Lower bounds from spin-reflection positivity for o-divinylbenzene in the Pariser–Parr–Pople model

The molecule is C₁₀H₁₀, with the SMILES C=Cc1ccccc1C=C. Its 10 carbons, numbered in that order, have one π orbital each, and the 10 bonds are 1–2–…–10 and 3–8. The Hamiltonian is H = −Σ tᵢⱼhᵢⱼ + U Σ nᵢ↑nᵢ↓ + Σ Vᵢⱼ(nᵢ − 1)(nⱼ − 1), where hᵢⱼ = Σσ (c†ᵢσ cⱼσ + h.c.) hops along a bond. The hopping tᵢⱼ is 2.6 eV on 1–2 and 9–10, 2.2 eV on 2–3 and 8–9, and 2.4 eV on the other bonds, with U = 8 eV. The geometry is idealized as flat, with bonds of 1.4 Å, regular rings, radial bonds from the rings and 120° angles in the chains; 1–2–3–8 and 3–8–9–10 are trans. The last sum has each pair of atoms once. At r Å apart, Vᵢⱼ is the screened form U/(2√(1 + 0.6117r²)) rounded to 0.01 eV, which at the shortest distances gives 2.70 eV at 1.40 Å, 1.87 eV at 2.42 Å and 1.66 eV at 2.80 Å.

E(M) is the lowest energy of this finite lattice model with 10 π electrons and Sᶻ = M, that is, with total spin at least M. We certify these energies and the spin gap.

Bounds are rounded outwards (lower ones down, upper ones up), unless marked ≈. Differences and percentages come from the printed numbers, and errors marked < are rounded up.

Atoms 1, 3, 5, 7 and 9 form one sublattice, against five in the other, and we start from half the difference, M = 0. Exchange particles and holes for the down spins, with a sign on one sublattice. A state becomes a 252×252 matrix W, indexed by the occupations a of five up electrons and b of five down holes. H acts as L(W) = TW + WT + D∘W, where T is the spinless hopping, ∘ multiplies entries, and D(a, b) = ½Σᵢⱼ Vᵢⱼ(aᵢ − bᵢ)(aⱼ − bⱼ) with Vᵢᵢ = 8 eV. Moving one electron from atom 1 to 2 costs D = 8 − 2.7 = 5.3 eV. The matrix V has no eigenvalue below 4.58 eV, so the cross term −a·Vb is minus a Gram matrix.

Replacing a Hermitian W by |W| can't raise that term and changes no other, so some lowest state has W₀ ⪰ 0 (Lieb). If W ≻ 0 and L(W) ⪰ eW, then E(0) tr(W₀W) = tr(W₀L(W)) ≥ e tr(W₀W). This matrix form of Barta's bound needs only 252×252 factorizations for 63,504 amplitudes. The Hückel levels are ±5.318, ±3.404, ±3.399, ±2.019 and ±1.505 eV. W = 1 has L(W) = 2T, so the lowest five give e ≈ 2×(−15.645) = −31.290 eV. The best determinant found gives −17.77990 eV and a converged Lanczos vector −20.05322 eV. Errors below are measured from the latter, as shares of the correlation energy between the two, 2.27332 eV.

The matrix exp(−βT) is a projected spin-density-wave state, and multiplying its entries by exp(−gD), a Jastrow factor, keeps it positive (β and g are in 1/eV). With tr W² = 1 and δ = 10⁻⁷ added to the diagonal, the largest e and the Rayleigh quotient bracket E(0) (a dash is below −100):

β | g = 0 | g = 0.02 | g = 0.05 | g = 0.07 | g = 0.1
0.2 | [−22.2, −15.8] | [−22.6, −15.2] | [−23.4, −14.0] | [−23.9, −13.2] | [−24.6, −11.9]
0.4 | [–, −18.6] | [−53, −18.8] | [−20.89, −18.7] | [−21.3, −18.4] | [−22.0, −17.5]
0.5 | [–, −18.6] | [−82, −19.18] | [−25.6, −19.48] | [−20.74, −19.36] | [−21.5, −18.7]
1 | [–, −17.9] | [–, −18.8] | [−52, −19.65] | [−38, −19.90] | [−34, −19.81]
2 | [–, −17.7] | [–, −18.6] | [–, −19.53] | [−78, −19.82] | [−62, −19.79]
5 | [–, −17.7] | [–, −18.6] | [–, −19.53] | [–, −19.81] | [–, −19.79]

The best lower bound here, at β = 0.5 and g = 0.07, errs by 30%, and the best upper bound, at β = 1 and g = 0.07, by 6.7%. The latter state's own lower bound is worse than that of W = 1. Lanczos vectors grown from W = 1 needn't be positive, so δ is tuned for their lower bounds.

steps | least eigenvalue of W | δ | E(0) ≥ | error | E(0) ≤ | error
4 | −0.05 | 0.1 | −23.93 | 171% | −16.054 | 176%
8 | −0.009 | 0.1 | −21.92 | 82% | −19.883 | 7.5%
12 | −7×10⁻⁴ | 0.01 | −22.09 | 90% | −20.0502 | 0.13%
16 | −6×10⁻⁵ | 3×10⁻⁴ | −20.51 | 20% | −20.05317 | 0.0022%
24 | 3×10⁻⁶ | 3×10⁻⁵ | −20.064 | 0.47% | −20.05322 | <0.0005%

After 60 Lanczos steps, W's eigenvalues begin 0.898, 0.231, 0.206, 0.180 and 0.108. With δ = 10⁻⁹ it proves −20.05323 ≤ E(0) ≤ −20.05322 eV, in 0.4 s. Other sectors go the same way.

M | size of W | free electrons | E(M) ≥ | E(M) ≤ | E(M) − E(M − 1)
0 | 252 | −31.290 | −20.0533 | −20.0532 | –
1 | 210 | −28.280 | −17.8343 | −17.8342 | [2.2189, 2.2191]
2 | 120 | −24.242 | −15.0283 | −15.0282 | [2.8059, 2.8061]
3 | 45 | −17.444 | −10.9489 | −10.9488 | [4.0793, 4.0795]
4 | 10 | −10.636 | −6.5123 | −6.5122 | [4.4365, 4.4367]
5 | 1 | 0.000 | 0.0000 | 0.0000 | [6.5122, 6.5123]

So the ground state is a singlet, and the lowest state of higher spin is 2.2189 to 2.2191 eV above it, against 3.010 eV for free electrons.